Electrons at fillings 1/4, 3/8 and 4/5 of the lowest Landau level, above a metal gate

Spin-polarized electrons on the infinite plane are confined to the lowest Landau level, with ν particles per flux quantum. Lengths are in magnetic lengths ℓ, and energies in e²/ℓ. A metal plane at distance 4 gives each charge an opposite image. The pair potential is v(r) = 1/r − 1/√(r² + 64), with transform v̂(k) = 2π(1 − exp(−8k))/k. We bound ε, the least interaction energy per particle less the uniform mean field, in this projected model.

Bounds are rounded outwards: lower ones and their terms down, and upper ones (the trial states' energies) up. Gaps and percentages come from the printed numbers.

The guiding centres Rⱼ have a structure factor s = ⟨|Σⱼ exp(ik·Rⱼ)|²⟩/N ≥ 0, averaged over angles and without the mean density's peak. Write x = k² and [f] = ∫s f exp(−x/2) dx. A particle has on average aₘ = 2ν − 2(−1)ᵐ + [Lₘ] ≥ 0 partners of relative angular momentum m, with Laguerre's Lₘ(x). The statistics make aₘ = 0 for even m. Pairs of holes can't be negative in number either, so aₘ ≥ 8 − 4/ν for odd m. With U = v̂/(4π), ε = ε₀ + [U]/2, where ε₀ = −½∫U exp(−x/2) dx = −0.565092, rounded down. Since s ≥ 0, any W ≤ U has [W] ≤ [U]. A certificate is a W whose moment the constraints bound from below. Interval arithmetic proves each inequality for all x > 0.

Those are the pair constraints. For three-fermion operators O, ⟨O†O + OO†⟩ ≥ 0 gives matrix conditions on the same unknowns. T2 is for a pair with odd m and a hole with angular momentum j about it, up to some m + j. Its diagonal is aₘ/4 + [ψ] ≥ 1, where ψ = 2(i!/(i + l)!) xˡ Lᵢ⁽ˡ⁾(x)² exp(−x/2), i = min(m, j) and l = |m − j|. T1 is for three particles, up to some total angular momentum, and starts with 3a₁ + a₃ ≥ 16 − 16/(3ν).

ν = 1/4. Use T2 for m = 1 and j = 2, with ψ = x(2 − x)² exp(−x/2).
W = 0.4636L₀ + 0.0917L₁ + 0.0178L₂ + 0.0022L₃ + 0.0148ψ = 0.5753 − 0.1339x + 0.0244x²/2 − 0.0022x³/6 + 0.0148ψ ≤ U

x | 0.5 | 1 | 2 | 4 | 7.3 | 12
U | 0.7046 | 0.4998 | 0.3535 | 0.2500 | 0.1851 | 0.1443
W | 0.5243 | 0.4622 | 0.3534 | 0.2435 | 0.1842 | 0.1357

So [W] = 0.7898 − 1.1506ν + 0.088a₁ + 0.0022a₃ + 0.0148(a₁/4 + [ψ] − 1), and ε ≥ −0.56510 + 0.25107 = −0.31403.

ν = 3/8.
W = 0.4448L₀ + 0.0761L₁ + 0.0185L₂ + 0.0043L₃ = 0.5437 − 0.126x + 0.0314x²/2 − 0.0043x³/6 ≤ U

x | 0.5 | 1 | 2 | 2.7 | 4 | 8 | 15
U | 0.7046 | 0.4998 | 0.3535 | 0.3043 | 0.2500 | 0.1768 | 0.1291
W | 0.4845 | 0.4327 | 0.3488 | 0.3038 | 0.2450 | 0.1736 | −0.2326

So [W] ≥ 0.36566 + 0.0632a₁ + 0.0043(3a₁ + a₃ − 16/9), and ε ≥ −0.56510 + 0.18283 = −0.38227.

ν = 4/5.
W = 0.493L₀ + 0.107L₁ + 0.032L₂ + 0.01L₃ = 0.642 − 0.201x + 0.062x²/2 − 0.01x³/6 ≤ U

x | 0.5 | 1 | 1.8 | 4 | 7.6 | 10 | 15
U | 0.7046 | 0.4998 | 0.3727 | 0.2500 | 0.1814 | 0.1581 | 0.1291
W | 0.5490 | 0.4703 | 0.3709 | 0.2273 | 0.1733 | 0.0653 | −1.023

So [W] = 0.1398 + 0.107(a₁ − 3) + 0.01(a₃ − 3), and ε ≥ −0.565092 + 0.069900 = −0.495192.

Upper bounds come from Hartree–Fock states. Uniform occupation gives νε₀, and each density wave adds its direct energy less its exchange. One crystal that converged poorly is left out.

State | ν = 1/4 | ν = 3/8 | ν = 4/5
uniform occupation | −0.1412 | −0.2119 | −0.45207
stripes | −0.2587 (period 4.6) | −0.3221 (period 4.2) | −0.48081 (period 5)
triangular Wigner crystal | −0.2904 | −0.3430 | −0.48914 (of holes)
triangular crystal of 2-particle bubbles | −0.2303 | −0.3164 | –

Optimized lower bounds follow, first from the pair constraints up to a given m, and last with one group of them left out.

Constraints | ν = 1/4 | ν = 3/8 | ν = 4/5 | Time
s ≥ 0 alone | −0.5651 | −0.5651 | −0.56510 | –
m ≤ 1 | −0.3355 | −0.3904 | −0.50185 | 0.03 s
m ≤ 3 | −0.3147 | −0.3844 | −0.49470 | 0.04 s
m ≤ 5 | −0.3119 | −0.3831 | −0.49303 | 0.06 s
m ≤ 7 | −0.3119 | −0.3831 | −0.49275 | 0.07 s
m ≤ 11 | −0.3116 | −0.3823 | −0.49274 | 0.09 s
m ≤ 15 | −0.3113 | −0.3823 | −0.49270 | 0.1 s
m ≤ 19 | −0.3113 | −0.3822 | −0.49266 | 0.2 s
pairs and T1 to 15 | −0.3113 | −0.3808 | −0.49266 | 0.3 s
pairs and T2 to 4 | −0.3113 | −0.3822 | −0.49266 | 0.2 s
pairs and T2 to 10 | −0.3101 | −0.3759 | −0.49257 | 0.5 s
pairs and T1 to 15 and T2 to 16 | −0.3073 | −0.3749 | −0.49230 | 1.3 s
m ≤ 19 without the statistics' zeros | −0.3116 | −0.3841 | −0.49269 | –
m ≤ 19 without aₘ ≥ 0 | −0.3715 | −0.4038 | −0.49266 | –
m ≤ 19 without hole pairs | – | – | −0.51345 | –

With gaps relative to the best trial state's gain over uniform occupation:
At ν = 1/4, −0.3073 ≤ ε ≤ −0.2904 (11%); T1 and T2 close 19% of the gap that pairs leave.
At ν = 3/8, −0.3749 ≤ ε ≤ −0.3430 (24%); T1 and T2 close 19% of the gap that pairs leave.
At ν = 4/5, −0.49230 ≤ ε ≤ −0.48914 (8.5%); T1 and T2 close 10% of the gap that pairs leave.

The first amplitudes at the relaxations' optima are uncertified, and 0 means under 0.0005.

m | 1 | 3 | 5 | 7
pseudopotential Vₘ | 0.325 | 0.165 | 0.111 | 0.0831
ν = 1/4: aₘ with pair constraints | 0 | 0 | 0.60 | 5.27
with T1 and T2 | 0 | 0 | 2.34 | 0.94
in the best trial state | 0.06 | 0.54 | 1.42 | 1.78
ν = 3/8: aₘ with pair constraints | 0 | 1.37 | 4.63 | 0.57
with T1 and T2 | 0 | 2.41 | 2.14 | 1.08
in the best trial state | 0.46 | 1.80 | 2.13 | 1.34
ν = 4/5: aₘ with pair constraints | 3.00 | 3.00 | 3.00 | 3.21
with T1 and T2 | 3.00 | 3.00 | 3.09 | 3.28
in the best trial state | 3.00 | 3.04 | 3.18 | 3.35